Cluster expansion of a lattice gas on the two-sublattice honeycomb lattice: how to share the energy among clusters

The infinite two-sublattice honeycomb lattice consists of the integer points (x, y) with x − y ≡ 1 (type A) or 2 (type B) mod 3, with metric R² = x² + xy + y². Each site has an occupation n = 0 or 1, and H = Σ V nᵢnⱼ + Σ W nᵢnⱼnₖ + Σ Y nᵢnⱼnₖnₗ − Σ μ nᵢ, counting each pair once, with couplings labelled by symmetry class. W acts on every image of the triangle (1,0), (0,1), (0,2) (3/2 per site). Y acts on every image of the centred triangle (1,0), (−1,1), (0,1), (0,2) (1/2 per site).

class | R² | example | pairs per site
1 | 1 | (1,0) to (0,1), A–B | 3/2
2 | 3 | (1,0) to (0,2), A–A | 3/2

Bound the ground-state energy per site, E₀, for (V₁, V₂, W, Y, μ) = (5, 2, −1, −1, 2), (5, −1, 1, 1, 15) and (3, 1, 1, 1, 14).

With spatial averages θ = ⟨n⟩, P = ⟨nᵢnⱼ⟩, T = ⟨nᵢnⱼnₖ⟩ and U = ⟨nᵢnⱼnₖnₗ⟩, the energy per site is E = (3/2)V₁P₁ + (3/2)V₂P₂ + (3/2)WT + (1/2)YU − (1/2)μθ_A − (1/2)μθ_B. If a cluster's energy ε averages to E over its symmetry images, then E₀ ≥ min ε. Equal shares divide each coefficient by the number of such terms in the cluster. Optimized shares, from a linear program, move weight between terms that are congruent under the lattice's symmetries. Consistent marginals also allow differences of congruent products that are not in H, which average to zero too. Every bound is checked exactly on all states. The clusters need not be nested, and a site's letter also stands for its value.

sites | cluster | terms in θ_A, θ_B, P₁, P₂, T, U | states up to symmetry
4 | a (1,0), b (−1,1), c (0,1), d (0,2) | 3, 1, 3, 3, 3, 1 | 8
7 | a (0,−1), b (1,0), c (−1,1), d (0,1), e (2,1), f (0,2), g (−2,3) | 6, 1, 3, 9, 3, 1 | 40
10 | a (2,−2), b (0,−1), c (1,−1), d (3,−1), e (1,0), f (2,0), g (−1,1), k (0,1), l (2,1), m (0,2) | 7, 3, 9, 12, 9, 3 | 208
12 | a (2,−2), b (0,−1), c (1,−1), d (1,0), e (4,0), f (2,1), g (3,1), k (0,2), l (3,2), m (−2,3), o (−1,3), p (−1,4) | 9, 3, 9, 12, 9, 3 | 752

The 4-site cluster can be checked by hand. The table below lists its states up to symmetry, with their sums of the terms in θ_A, θ_B, P₁, P₂, T, U, and their energies.
For (5, 2, −1, −1, 2), equal shares for (θ_A, θ_B, P₁, P₂, T, U) are (−1/3, −1, 5/2, 1, −1/2, −1/2), which gives ε₁ ≥ −1.
For (5, −1, 1, 1, 15), equal shares are (−5/2, −15/2, 5/2, −1/2, 1/2, 1/2), which gives ε₂ ≥ −9.
For (3, 1, 1, 1, 14), equal shares are (−7/3, −7, 3/2, 1/2, 1/2, 1/2), which gives ε₃ ≥ −47/6.

abcd | sums of its terms | 6ε₁ | 2ε₂ | 6ε₃
0000 | 0, 0, 0, 0, 0, 0 | 0 | 0 | 0
0001 | 1, 0, 0, 0, 0, 0 | −2 | −5 | −14
0010 | 0, 1, 0, 0, 0, 0 | −6 | −15 | −42
0011 | 1, 1, 1, 0, 0, 0 | 7 | −15 | −47
0101 | 2, 0, 0, 1, 0, 0 | 2 | −11 | −25
0111 | 2, 1, 2, 1, 1, 0 | 23 | −15 | −46
1101 | 3, 0, 0, 3, 0, 0 | 12 | −18 | −33
1111 | 3, 1, 3, 3, 3, 1 | 39 | −14 | −36

For (5, 2, −1, −1, 2), take vacancies on type A and particles on type B. Its moments (θ_A, θ_B, P₁, P₂, T, U) are (0, 1, 0, 0, 0, 0), so E₀ ≤ −1. The table gives a lowest state of each cluster under equal shares, and its lower bounds. Gaps, in brackets, are relative to the ordering energy (a uniformly random configuration’s energy minus this one’s), 45/32 + 1 = 77/32. Consistent marginals gain nothing over optimized shares on these clusters. An entry “same” repeats the bound to its left.

sites | lowest state | equal | optimized
4 | 0010 | −1 | same
7 | 1001101 | −3/2 (21%) | −1
10 | 0010010100 | −1 | same
12 | 001000100010 | −1 | same

So E₀ = −1. On 7 sites equal shares pick 1001101, which, averaged over the cluster's symmetries, gives ⟨b⟩ = 0 but ⟨a⟩ = 1, although these are congruent.

For (5, −1, 1, 1, 15), take particles on type A and vacancies on type B. Its moments are (1, 0, 0, 1, 0, 0), so E₀ ≤ −9. Gaps, in brackets, are relative to the ordering energy, −185/32 + 9 = 103/32. Consistent marginals gain nothing over optimized shares on these clusters.

sites | lowest state | equal | optimized
4 | 1101 | −9 | same
7 | 1001101 | −45/4 (70%) | −9
10 | 1111011111 | −257/28 (5.5%) | −9
12 | 110111011101 | −9 | same

So E₀ = −9.

For (3, 1, 1, 1, 14), take vacancies only at (1,0), (0,2), with periods (3,0), (0,3) (6-site √3×√3 cell). Its moments are (1/3, 1, 1/3, 0, 0, 0), so E₀ ≤ −47/6. Gaps, in brackets, are relative to the ordering energy, −169/32 + 47/6 = 245/96. Consistent marginals gain nothing over optimized shares on these clusters.

sites | lowest state | equal | optimized
4 | 0011 | −47/6 | same
7 | 1001101 | −21/2 (104%) | −47/6
10 | 1111011111 | −35/4 (36%) | −47/6
12 | 001100101011 | −47/6 | same

So E₀ = −47/6.

The linear programs for the two largest clusters took 0.1 s on 10 sites and 0.2 s on 12 sites.